Free energy of the spin-½ Heisenberg ferromagnet on the CdSO₄ net with two types of bond at T = 6

The infinite CdSO₄ net has sites A and B in each cell (x,y,z). With a bare letter meaning cell 0, the bonds of type 1 are the translates of A–A(0,1,0), A–B and A–B(0,0,−1); those of type 2 are the translates of B–B(1,0,0). Each site has Pauli matrices σ = (X, Y, Z), and H is the sum of −σᵢ·σⱼ over bonds of type 1 and −2 σᵢ·σⱼ over bonds of type 2. Bound f = −T ln tr e^(−H/T) per site.

Bounds are rounded outwards (lower ones down, upper ones up). Gaps and their scale Δ come from the printed numbers, and Δ is rounded up.

Cover the lattice with copies of a tile of N sites. The product of their Gibbs states gives Nf ≤ −T ln tr e^(−H_tile/T) + ⟨cut bonds⟩ (Gibbs–Bogoliubov). For a lower bound, put bonds related by H's symmetries in one class, and divide each coupling in the tile by the share of its class that the tiles keep. H is then the mean of that tiling's symmetric images, and as f is concave in H, Nf is at least the scaled tile's free energy.

The tile 1 = A, 2 = B has these levels.
total spin 0: 3
total spin 1: −1
The trace is 3e^(1/6) + e^(−1/2) ≈ 4.1506, and the cut bonds average zero, so f ≤ −4.2697. It lacks a class of bond, and so gives no lower bound.

The tile 1 = A(0,−1,0), 2 = B(−1,0,0), 3 = A, 4 = B, repeated by (2,0,0), (1,1,0) and (0,0,1), has these levels.
total spin 0: 4 − 2√7, 4 + 2√7
total spin 1: the characteristic polynomial has the factor E³ − 4E² − 12E + 16, and the levels are −2.686, 1.059, 5.627
total spin 2: −4
With them unrounded, the trace is 5e^(2/3) + 3e^(0.4476) + e^(0.2153) + 3e^(−0.1764) + 3e^(−0.9379) + e^(−1.549) ≈ 19.574, so f ≤ −4.4613. Scaling 1–3, 2–4 by 2 and 3–4 by 4 makes the trace 5e^(5/3) + 3e^(1.0685) + e^(0.097) + 3e^(−0.2358) + 3e^(−2.499) + e^(−3.43) ≈ 38.956, so f ≥ −5.4937.

The tile 1 = A(0,−1,0), 2 = A(−1,0,0), 3 = B(−1,0,0), 4 = A, 5 = B, 6 = B(1,0,0), repeated by (3,0,0), (1,1,0) and (0,0,1), has these levels.
total spin 0: the characteristic polynomial has the factor E⁵ − 21E⁴ + 98E³ + 110E² − 995E + 423, and the levels are −2.946, 0.457, 3.759, 6.168, 13.563
total spin 1: −5, −3.798, −1.882, −0.259, 0.841, 4.258, 6.346, 9.594, 10.900
total spin 2: the characteristic polynomial has the factor E³ + E² − 45E − 85, and the levels are −6.095, −5, −1.973, −1, 7.068
total spin 3: −7
With them unrounded, the trace is 7e^(7/6) + 5e^(1.02) + 8e^(5/6) + 3e^(0.63) + e^(0.49) + … ≈ 91.75, so f ≤ −4.5190. Scaling 2–3, 1–4, 4–5 by 3 and 3–5, 5–6 by 3/2 makes the trace 7e^(5/2) + 5e^(2.12) + 5e^(1.80) + 3e^(1.66) + 3e^(1.40) + … ≈ 214.1, so f ≥ −5.3665.

These are the bounds from the tiles found to keep the most squared coupling, with times that leave out that search.
N | bonds kept | f ≥ | f ≤ | time
2 | 1 of 4 | – | −4.2697 | <0.01 s
4 | 3 of 8 | −5.4937 | −4.4613 | 0.01 s
6 | 5 of 12 | −5.3665 | −4.5190 | 0.02 s
8 | 7 of 16 | −5.3420 | −4.5481 | 0.04 s
10 | 9 of 20 | −5.3169 | −4.5671 | 0.2 s
12 | 11 of 24 | −5.3072 | −4.5791 | 3 s

Now order the sites by z, then y, then x, then letter. Give each a shield, a few earlier sites, and let h be its bonds to earlier sites. By strong subadditivity, f is at least the mean over sites of ⟨h⟩ − T[S(site and shield) − S(shield)]. Each term alone is at least −T ln λmax(R), where R is e^(−h/T) traced over the site.
A has the earlier neighbours A(0,−1,0), B(0,0,−1), and R has eigenvalues 2.000, 2.203 (×3). Its shield then grows by B(−1,0,0), B(0,1,−1), B(0,2,−1), A(1,−1,0).
B has the earlier neighbours A, B(−1,0,0), and R has eigenvalues 2.062, 2.458 (×3). Its shield then grows by A(1,−1,0), B(1,0,−1), B(0,−1,0), A(2,−1,0).
So −3 ln(2.203 × 2.458) gives f ≥ −5.07. The Markov entropy decomposition instead minimizes that mean over density matrices that agree wherever their images under H's symmetries overlap, with shields grown to k sites. Its gap to the best tiling's f ≤ −4.5791 is given relative to Δ = 0.720, the most that the best lower bound lets f lie below −T ln 2.
k | unknown averages | f ≥ | gap/Δ | time
2 | 5 | −5.0457 | 65% | 0.1 s
3 | 17 | −4.9419 | 50% | 0.2 s
4 | 53 | −4.8845 | 42% | 0.4 s
5 | 195 | −4.8786 | 42% | 2 s
6 | 729 | −4.8780 | 42% | 13 s

These are some uncertified averages in the density matrices that attain those bounds, with a dash where none of them holds the sites.
average | k = 2 | k = 3 | k = 6
⟨XX⟩ on A, A(0,1,0) | 0.193 | 0.164 | 0.139
⟨XX⟩ on A, B | 0.197 | 0.162 | 0.137
⟨XX⟩ on B, B(1,0,0) | 0.232 | 0.225 | 0.224
⟨ZZ⟩ on A, B(−1,0,0) | 0.319 | 0.074 | 0.049
⟨ZZ⟩ on A(0,−1,0), B(0,0,−1) | 0.333 | 0.319 | 0.043
⟨ZZ⟩ on A(0,−1,0), B(−1,0,0) | – | 0.050 | 0.009
⟨ZZ⟩ on B(0,0,−1), B(−1,0,0) | – | 0.160 | 0.025
⟨ZZ⟩ on A, A(1,−1,0) | – | 0.109 | 0.006
⟨ZZ⟩ on B(−1,0,0), A(1,−1,0) | – | 0.074 | 0.008

For comparison, the high-temperature series −T ln 2 − (21/4)T⁻¹ + (11/2)T⁻² + (175/8)T⁻³ is no bound. It is set beside the bounds on f here.
T | k = 5 ≥ | tiles ≤ | series
24 | −16.845 | −16.763 | −16.843
12 | −8.716 | −8.558 | −8.704
6 | −4.879 | −4.579 | −4.780
3 | −3.269 | −2.727 | −2.408
3/2 | −2.760 | −1.910 | 4.386